Choosing operators to bound an observable: 4 electrons in 5 orbitals of NaS⁻ at 2.70 Å

NaS⁻, with its nuclei 2.70 Å apart along z. We keep 4 electrons in 5 atom-centred combinations of RHF/cc-pVDZ orbitals, and freeze the other 24. They are 1 = s(Na), 2 = sp(S→Na), 3 = py(S), 4 = px(Na), 5 = py(Na).

Let a_p and b_p remove an up and a down electron from orbital p, and E_pq = a_p†a_q + b_p†b_q. Then H = Σ h_pq E_pq + ½ Σ (pq|rs) (E_pq E_rs − δ_qr E_ps) is defined by these rounded integrals, with h_pq = h_qp and (pq|rs) = (qp|rs) = (rs|pq). Any others are set to zero. That can drop small repulsion integrals, apart from their mean field, which we add to h. With that and the rounding, this H is only a model of the active space. Energies are in millihartree.
h11 = −567, h22 = −1234, h33 = −1128, h44 = −462, h55 = −415, h12 = −84, h35 = −41
(11|11) = 217, (11|22) = 196, (11|33) = 178, (11|44) = 179, (11|55) = 180, (22|22) = 500, (22|33) = 413, (22|44) = 173, (22|55) = 152, (33|33) = 452, (33|44) = 164, (33|55) = 147, (44|44) = 169, (44|55) = 150, (55|55) = 170
(12|12) = 5, (13|13) = 3, (14|14) = 33, (15|15) = 38, (23|23) = 32, (24|24) = 3, (34|34) = 2, (35|35) = 2, (45|45) = 9
(11|12) = 9, (22|12) = 5, (22|35) = 4, (33|35) = 2, (44|12) = 3, (55|12) = 5
(12|35) = 2, (13|15) = 3, (13|23) = 3, (14|24) = −3, (15|23) = 7

E₀ is the lowest energy of this finite-basis H for 4 electrons with total spin 0. ⟨H⟩ is linear in the moments γ_pq = ⟨E_pq⟩ and Γ(pq|rs) = ⟨E_pq E_rs⟩ − δ_qr γ_ps, the spin-free one- and two-electron reduced density matrices (RDMs). As H is real, we can take the state to be real, with γ_pq = γ_qp and Γ(pq|rs) = Γ(rs|pq) = Γ(qp|sr). Minimizing ⟨H⟩ over all values of the moments that meet a chosen set of necessary conditions is a semidefinite program, and gives a lower bound (the variational 2-RDM method, or bootstrap).

Our operators are the excitations E_pq, the triplet excitations M_pq = √6 b_p†a_q, the singlet pairs S_pq = b_q a_p + b_p a_q, the triplet pairs T_pq = √6 a_q a_p, the hole pairs S† and T†, and c_p = √2 a_p and c†. The square roots only clear fractions. Averaging a state over all directions of its spin leaves γ and Γ unchanged, so we always do so, for trial states too. Then γ and Γ determine the averages of our operators' products. Normal ordering gives
⟨E_pq†E_rs⟩ = δ_pr γ_qs + Γ(qp|rs)
⟨M_pq†M_rs⟩ = 3δ_pr γ_qs − Γ(qp|rs) − 2Γ(qs|rp)
⟨S_pq†S_rs⟩ = Γ(pr|qs) + Γ(ps|qr)
For holes, add 2δ_pq w_rs + 2δ_rs w_pq − δ_ps w_rq − δ_rq w_ps to each Γ(pq|rs), where w = δ − γ.

The N-representability conditions that we impose are:
- Sum rules, two for the number of electrons and one for the total spin: Σ γ_pp = 4, Σ_r Γ(pq|rr) = 3γ_pq and Σ_r Γ(pr|rq) = 0.
- Box bounds: 0 ≤ γ_pp ≤ 2, 0 ≤ Γ(pp|qq) ≤ 4, and any other γ is within ±1 and Γ within ±2.
- ⟨A†A⟩ ≥ 0 for each single operator A above.
- The square O†O has ⟨O†O⟩ ≥ 0 for every real combination O of the operators in a chosen basis, so that their moment matrix ⟨A†B⟩ is positive semidefinite. It has a block for each type of operator, and the constant 1 counts as type E. Complete blocks give the P (S, T), Q (S†, T†) and G (E, M) conditions.

This H is small enough to diagonalize, so we do that first. To make a trial state, we take the main kets of the exact lowest state, and optimize and round their amplitudes. This trial state, which we don't normalize, gives an upper bound. In its kets, pq creates the singlet pair a_p†b_q† + a_q†b_p†, and pp creates a_p†b_p†.
ψ = 50|12 33⟩ + 48|22 33⟩ + 33|22 35⟩ + 21|11 33⟩ + 18|12 35⟩ + 7|22 55⟩ + 4|11 35⟩ − 3|11 22⟩ + 3|15 23⟩ + 2|12 55⟩ − 2|33 55⟩
Its energy is U ≈ −2394.265, and its correlation energy, counted from the determinant of its most occupied natural orbitals, is 27. The orbitals hold 0.64, 1.36, 1.69, 0.00 and 0.31 electrons. By the gap we mean U minus the lower bound, and by a gain or loss a rise or fall of the lower bound. We also solve with complete blocks beforehand, and use that bound and E₀ to judge our progress and decide when to stop.

We want to bound X = γ11 in the lowest state with this number and spin. It is the number of electrons in orbital 1, and is 0.636 in ψ. That lowest state has ⟨H⟩ ≤ U, so we add that to the conditions, and find the least and the greatest X that they allow. We start from 25 operators, and add 10 by a greedy search for the energy's bound. That gives this basis:
Complete blocks: S, T
Block E: E11, E21, E22, E33, E35, E55
Block S†: S12†, S22†, S33†, S35†

We first find the interval that complete blocks allow, so that we can stop if ours gets nearly as narrow. At each step we look for single operators or groups of up to three that would rule out the solution at either end, and shortlist them by cheap estimates that use ψ. We try each candidate by solving for both ends again, and keep the one that narrows the interval most per operator. Those that we show or work through are picked afterwards: the winner, the best for each end and for the energy, and a sample that favours the better ones. We give each with the lowest eigenvalue that its block would have at each end's solution, and with what it would gain for the energy's own lower bound. The ends are rounded outwards, and their rises and falls follow from the rounded ends. Choices are made before rounding, and ties or very near ties are broken arbitrarily. Gains, losses and computed bounds follow from the rounded gaps, so a very small gain or loss shows as zero. Moments, matrix entries, weights and other diagnostics are each rounded from unrounded values, so they can disagree in the last digits, or show as zero when small. Numbers are computed in floating point unless they are called proved. Proved bounds are also rounded outwards, and the proof rounds U up. By the minimizer we mean the optimal moments, taken near their analytic centre if they aren't unique.

Step 1. Now 0.409 ≤ X ≤ 0.913, and the gap is 8.33. We try 15 candidates, and show 9.
The solution with the least X has γ11 = 0.41 (0.64 in ψ). For A = M21 and B = M11,
⟨A†A⟩ = 3γ11 − 2Γ(11|22) − Γ(12|21) = 0
⟨A†B⟩ = −3Γ(11|12) = −0.36, ⟨B†B⟩ = 3γ11 − 3Γ(11|11) = 1.11
So O = A + 0.3B has ⟨O†O⟩ = −0.12, against 0.026 in ψ.
add | eigenvalue at the least X | at the greatest | rise of the least X | fall of the greatest | gain for the energy
E12 | −0.018 | −0.056 | 0.023 | 0.082 | 3.03
E15, E23, E31 | −0.14 | −0.036 | 0.025 | 0.010 | 1.31
E31, E51 | −0.042 | −0.032 | 0.018 | 0.002 | 0.75
E53 | −0.021 | −0.020 | 0.025 | 0.024 | 2.01
M11, M21 | −0.11 | −0.061 | 0.014 | 0.006 | 0.83
S11† | −0.23 | −0.037 | 0.009 | 0.000 | 0.44
S11†, S55† | −0.26 | −0.16 | 0.010 | 0.012 | 0.72
S44† | −0.00045 | −0.00095 | 0.000 | 0.000 | 0.01
S55† | −0.022 | −0.10 | 0.001 | 0.008 | 0.21
We keep E12, which moves an electron from sp(S→Na) to s(Na).

Step 2. Now 0.432 ≤ X ≤ 0.831, and the gap is 5.30. We try 13 candidates, and show 4.
The solution with the least X has Γ(33|33) = 0.91 (1.39 in ψ) and Γ(13|23) = −0.13 (0.03 in ψ; coefficient 6 in ⟨H⟩, counting every term with this moment). For A = S33†, B = S12† and C = S11†,
⟨A†A⟩ = 4 − 4γ33 + 2Γ(33|33) = 0.14
⟨A†B⟩ = 2Γ(13|23) = −0.26, ⟨B†B⟩ = 2 − γ11 − γ22 + Γ(11|22) + Γ(12|21) = 0.86
⟨A†C⟩ = 2Γ(13|13) = −0.29, ⟨B†C⟩ = −2γ12 + 2Γ(11|12) = −1.22, ⟨C†C⟩ = 4 − 4γ11 + 2Γ(11|11) = 2.38
So O = A + 0.8B + 0.5C has ⟨O†O⟩ = −0.40, against 0.16 in ψ.
add | at the least | at the greatest | rise | fall | energy
E13, E23, E31 | −0.17 | −0.071 | 0.014 | 0.001 | 0.36
E15, E25, E31 | −0.17 | −0.14 | 0.061 | 0.041 | 2.45
S11† | −0.30 | −0.37 | 0.019 | 0.019 | 1.17
S55† | −0.018 | −0.088 | 0.000 | 0.005 | 0.11
We keep S11†, which puts a singlet pair into s(Na).

Step 3. Now 0.451 ≤ X ≤ 0.812, and the gap is 4.13. We try 13 candidates, and show 7.
The solution with the greatest X has γ22 = 1.189 (1.36 in ψ), Γ(12|21) = 0.666 (0.54 in ψ; coefficient 5 in ⟨H⟩), Γ(11|11) = 0.175 (0.09 in ψ), γ11 = 0.811, Γ(11|22) = 0.67 and Γ(22|22) = 0.554. For O = M11 + M22,
⟨O†O⟩ = [3γ11 − 3Γ(11|11)] + [3γ22 − 3Γ(22|22)] − 2[Γ(11|22) + 2Γ(12|21)] = 1.908 + 1.905 − 4.004 = −0.191, against 0.019 in ψ.
add | at the least | at the greatest | rise | fall | energy
E31, E51 | −0.060 | −0.041 | 0.036 | 0.013 | 0.82
E53 | −0.0083 | −0.0028 | 0.013 | 0.003 | 0.43
M11, M21, M22 | −0.25 | −0.093 | 0.034 | 0.023 | 0.99
M11, M21, M55 | −0.16 | −0.055 | 0.029 | 0.006 | 0.49
M11, M22 | −0.13 | −0.092 | 0.032 | 0.023 | 0.98
M33, M35, M55 | −0.11 | −0.17 | 0.011 | 0.020 | 0.65
S55† | −0.031 | −0.14 | 0.002 | 0.016 | 0.19
We keep M11 and M22.

Step 4. Now 0.483 ≤ X ≤ 0.789, and the gap is 3.15. We try 17 candidates, and show 5.
The solution with the greatest X has γ55 = 0.258 (0.31 in ψ), Γ(15|51) = −0.105, Γ(15|52) = −0.147 and Γ(25|52) = −0.153. For O = E25 + 0.8 E15,
⟨O†O⟩ = [γ55 + Γ(25|52)] + 0.64[γ55 + Γ(15|51)] + 1.6Γ(15|52) = 0.105 + 0.098 − 0.235 = −0.032, against 0.015 in ψ.
add | at the least | at the greatest | rise | fall | energy
E15, E25 | −0.014 | −0.019 | 0.004 | 0.008 | 0.38
S55† | −0.049 | −0.090 | 0.003 | 0.010 | 0.22
E53 | −0.0059 | −0.0017 | 0.010 | 0.003 | 0.23
M15, M25, M31 | −0.091 | −0.047 | 0.007 | 0.002 | 0.19
M53 | −0.000077 | −0.000015 | 0.000 | 0.000 | 0.00
We keep S55†, which puts a singlet pair into py(Na).

Step 5. Now 0.486 ≤ X ≤ 0.779, and the gap is 2.926. We try 18 candidates, and show 8.
The solution with the greatest X has γ55 = 0.261 (0.31 in ψ), Γ(15|51) = −0.103, Γ(15|52) = −0.146 and Γ(25|52) = −0.157. For O = E25 + 0.8 E15,
⟨O†O⟩ = [γ55 + Γ(25|52)] + 0.64[γ55 + Γ(15|51)] + 1.6Γ(15|52) = 0.104 + 0.101 − 0.234 = −0.029, against 0.015 in ψ.
add | at the least | at the greatest | rise | fall | energy
E15, E25 | −0.014 | −0.018 | 0.006 | 0.009 | 0.379
E53 | −0.0064 | −0.0023 | 0.012 | 0.004 | 0.288
M15, M25, M31 | −0.043 | 0 | 0.004 | 0.000 | 0.023
M21 | −0.011 | −0.00017 | 0.001 | 0.000 | 0.009
M33 | −0.000002 | −0.000001 | 0.000 | 0.000 | 0.000
M53 | −0.000012 | −0.000015 | 0.000 | 0.000 | 0.000
M55 | −0.000002 | −0.000001 | 0.000 | 0.000 | 0.000
S44† | −0.00073 | −0.0018 | 0.001 | 0.001 | 0.020
We keep E53, which moves an electron from py(S) to py(Na).

Step 6. Now 0.498 ≤ X ≤ 0.775, and the gap is 2.638. We try 17 candidates, and show 7.
The solution with the least X has Γ(25|52) = −0.339 (−0.23 in ψ; coefficient 0 in ⟨H⟩), Γ(15|52) = −0.209 (−0.14 in ψ; coefficient 0 in ⟨H⟩), γ11 = 0.50, γ55 = 0.446, Γ(13|15) = −0.038, Γ(13|25) = −0.023, Γ(13|31) = −0.39 and Γ(15|51) = −0.11. For O = E25 + 0.6 E15 + 0.4 E31,
⟨O†O⟩ = [γ55 + Γ(25|52)] + 0.36[γ55 + Γ(15|51)] + 0.16[γ11 + Γ(13|31)] + 1.2Γ(15|52) + 0.8Γ(13|25) + 0.48Γ(13|15) = 0.107 + 0.121 + 0.018 − 0.251 − 0.018 − 0.018 = −0.041, against 0.025 in ψ.
add | at the least | at the greatest | rise | fall | energy
E15, E25 | −0.016 | −0.016 | 0.007 | 0.009 | 0.369
E15, E25, E31 | −0.028 | −0.019 | 0.015 | 0.011 | 0.556
E31, E51 | −0.014 | −0.012 | 0.005 | 0.003 | 0.193
M12 | 0 | −0.000072 | 0.000 | 0.000 | 0.000
M33 | 0 | −0.000005 | 0.000 | 0.000 | 0.000
M35 | −0.00045 | −0.0048 | 0.000 | 0.001 | 0.003
M53 | −0.000004 | −0.000015 | 0.000 | 0.000 | 0.000
We keep E15, E25 and E31.

Step 7. Now 0.513 ≤ X ≤ 0.764, and the gap is 2.082. We try 19 candidates, and show 7.
The solution with the least X has γ11 = 0.51 (0.64 in ψ) and Γ(13|32) = −0.60 (−0.71 in ψ; coefficient 6 in ⟨H⟩). For A = E31, B = E32 and C = E15,
⟨A†A⟩ = γ11 + Γ(13|31) = 0.0966
⟨A†B⟩ = γ12 + Γ(13|32) = 0.1841, ⟨B†B⟩ = γ22 + Γ(23|32) = 0.335
⟨A†C⟩ = Γ(13|15) = −0.033, ⟨B†C⟩ = Γ(15|23) = −0.003, ⟨C†C⟩ = γ55 + Γ(15|51) = 0.33
So O = A − 0.5B + 0.1C has ⟨O†O⟩ = −0.0068, against 0.0049 in ψ.
add | at the least | at the greatest | rise | fall | energy
E23 | −0.017 | −0.0069 | 0.006 | 0.002 | 0.121
E32 | −0.025 | −0.025 | 0.017 | 0.014 | 0.493
E51 | −0.029 | −0.024 | 0.016 | 0.011 | 0.424
E52 | −0.0080 | −0.0057 | 0.006 | 0.005 | 0.188
M15, M25 | −0.016 | 0 | 0.003 | 0.000 | 0.010
M35 | −0.0054 | −0.0016 | 0.002 | 0.000 | 0.027
S23†, S25† | −0.026 | −0.010 | 0.004 | 0.001 | 0.067
We keep E32, which moves an electron from sp(S→Na) to py(S).

Step 8. Now 0.530 ≤ X ≤ 0.750, and the gap is 1.589. We try 18 candidates, and show 8.
The solution with the greatest X has Γ(22|35) = 0.83 (0.96 in ψ; coefficient 8 in ⟨H⟩) and γ55 = 0.26 (0.31 in ψ). For A = M25, B = M23 and C = M13,
⟨A†A⟩ = 3γ55 − 2Γ(22|55) − Γ(25|52) = 0.121
⟨A†B⟩ = 3γ35 − 2Γ(22|35) − Γ(23|52) = 0.515, ⟨B†B⟩ = 3γ33 − 2Γ(22|33) − Γ(23|32) = 2.128
⟨A†C⟩ = −2Γ(12|53) − Γ(13|52) = −0.484, ⟨B†C⟩ = −2Γ(12|33) − Γ(13|32) = −2.30, ⟨C†C⟩ = 3γ33 − 2Γ(11|33) − Γ(13|31) = 3.08
So O = A − 0.4B − 0.12C has ⟨O†O⟩ = −0.011, against 0.0051 in ψ.
add | at the least | at the greatest | rise | fall | energy
E23 | −0.021 | −0.019 | 0.006 | 0.005 | 0.159
E44 | −0.012 | −0.0021 | 0.006 | 0.002 | 0.088
E51 | −0.0094 | −0.017 | 0.002 | 0.003 | 0.062
M12 | −0.000007 | −0.00054 | 0.000 | 0.001 | 0.000
M12, M21, M55 | −0.013 | −0.0067 | 0.002 | 0.001 | 0.037
M13, M23, M25 | −0.011 | −0.012 | 0.001 | 0.001 | 0.018
M53 | −0.000028 | −0.000050 | 0.000 | 0.000 | 0.000
S23†, S25† | −0.010 | −0.021 | 0.001 | 0.002 | 0.044
We keep E23, which moves an electron from py(S) to sp(S→Na).

Step 9. Now 0.536 ≤ X ≤ 0.745, and the gap is 1.430. We try 18 candidates, and show 8.
The solution with the least X has γ11 = 0.54 (0.64 in ψ). For A = E31, B = E51 and C = E52,
⟨A†A⟩ = γ11 + Γ(13|31) = 0.087
⟨A†B⟩ = Γ(13|51) = −0.199, ⟨B†B⟩ = γ11 + Γ(15|51) = 0.445
⟨A†C⟩ = Γ(13|52) = −0.224, ⟨B†C⟩ = γ12 + Γ(15|52) = 0.630, ⟨C†C⟩ = γ22 + Γ(25|52) = 1.16
So O = A + 0.7B − 0.2C has ⟨O†O⟩ = −0.014, against 0.0064 in ψ.
add | at the least | at the greatest | rise | fall | energy
1 | −0.0050 | −0.0020 | 0.006 | 0.002 | 0.096
E13 | −0.012 | −0.0091 | 0.008 | 0.010 | 0.263
E44 | −0.015 | −0.0057 | 0.006 | 0.002 | 0.096
E51, E52 | −0.015 | −0.016 | 0.012 | 0.010 | 0.295
M12 | −0.000026 | −0.000001 | 0.000 | 0.000 | 0.000
M53 | −0.000020 | −0.000001 | 0.000 | 0.000 | 0.000
M55 | −0.000048 | −0.000014 | 0.000 | 0.000 | 0.000
S44† | −0.00075 | −0.0015 | 0.000 | 0.001 | 0.018
We keep E13, which moves an electron from py(S) to s(Na).

Step 10. Now 0.544 ≤ X ≤ 0.735, and the gap is 1.167. We try 19 candidates, and show 8.
The solution with the least X has γ11 = 0.54 (0.64 in ψ). For A = E31, B = E51 and C = E52,
⟨A†A⟩ = γ11 + Γ(13|31) = 0.090
⟨A†B⟩ = Γ(13|51) = −0.207, ⟨B†B⟩ = γ11 + Γ(15|51) = 0.453
⟨A†C⟩ = Γ(13|52) = −0.241, ⟨B†C⟩ = γ12 + Γ(15|52) = 0.63, ⟨C†C⟩ = γ22 + Γ(25|52) = 1.16
So O = A + 0.6B − 0.1C has ⟨O†O⟩ = −0.011, against 0.0084 in ψ.
add | at the least | at the greatest | rise | fall | energy
1 | −0.0041 | −0.0012 | 0.006 | 0.002 | 0.084
E44 | −0.012 | −0.0033 | 0.006 | 0.002 | 0.084
E51, E52 | −0.013 | −0.013 | 0.013 | 0.008 | 0.219
E52 | −0.00080 | −0.0028 | 0.000 | 0.001 | 0.008
M21, M35, M55 | −0.0084 | −0.015 | 0.002 | 0.002 | 0.033
M53 | −0.000044 | −0.000031 | 0.000 | 0.000 | 0.000
M55 | −0.00024 | −0.000021 | 0.000 | 0.000 | 0.002
S13†, S23† | −0.014 | −0.0015 | 0.003 | 0.000 | 0.031
We keep E51 and E52.

Step 11. Now 0.557 ≤ X ≤ 0.727, and the gap is 0.948. We try 16 candidates, and show 9.
The solution with the least X has γ22 = 1.45 (1.36 in ψ) and Γ(23|52) = −0.49 (−0.44 in ψ; coefficient 0 in ⟨H⟩). For A = S23†, B = S25† and C = S15†,
⟨A†A⟩ = 2 − γ22 − γ33 + Γ(22|33) + Γ(23|32) = 0.018
⟨A†B⟩ = −γ35 + Γ(22|35) + Γ(23|52) = −0.122, ⟨B†B⟩ = 2 − γ22 − γ55 + Γ(22|55) + Γ(25|52) = 0.53
⟨A†C⟩ = Γ(12|53) + Γ(13|52) = 0.145, ⟨B†C⟩ = −γ12 + Γ(12|55) + Γ(15|52) = −0.71, ⟨C†C⟩ = 2 − γ11 − γ55 + Γ(11|55) + Γ(15|51) = 1.09
So O = A + 0.3B + 0.1C has ⟨O†O⟩ = −0.010, against 0.0021 in ψ.
add | at the least | at the greatest | rise | fall | energy
1 | −0.0018 | −0.00019 | 0.001 | 0.001 | 0.024
E44 | −0.0049 | −0.00038 | 0.001 | 0.001 | 0.024
M12, M21, M35 | −0.018 | −0.023 | 0.001 | 0.003 | 0.058
M21 | −0.0021 | −0.000061 | 0.000 | 0.000 | 0.000
M33 | −0.000048 | −0.000014 | 0.000 | 0.000 | 0.000
M44 | 0 | −0.000003 | 0.000 | 0.000 | 0.000
M55 | −0.000048 | −0.000014 | 0.000 | 0.000 | 0.000
S15†, S23†, S25† | −0.011 | −0.013 | 0.000 | 0.002 | 0.036
S44† | −0.00086 | −0.0013 | 0.000 | 0.001 | 0.018
We keep the constant.

We have added 15 operators. We stop here, because little is left to gain in this way. A greedy search for the energy's bound, in which we allow larger groups, would have added the constant, E12, E13, E15, E23, E25, E31, E32, E51, E52, E53, S11†, S23†, S25† and S44† instead.
basis | least X | greatest X | energy's gap
chosen for X | 0.558 | 0.726 | 0.924
chosen for the energy | 0.559 | 0.723 | 0.881
complete | 0.562 | 0.719 | 0.804

For a proof, we bound H + fX from below with our basis, where 1/|f| is about the multiplier of the energy condition at each end. The certificates, rounded to rational numbers and verified in exact arithmetic, prove that in every state with this number and spin:
⟨H⟩ + 22X ≥ −2381.979, so ⟨H⟩ ≤ −2394.264 gives X ≥ 0.558.
⟨H⟩ − 22X ≥ −2410.223, so ⟨H⟩ ≤ −2394.264 gives X ≤ 0.726.
So we have proved 0.558 ≤ X ≤ 0.726 in the lowest state of this H with this number and spin. The exact state from our earlier diagonalization has X ≈ 0.639.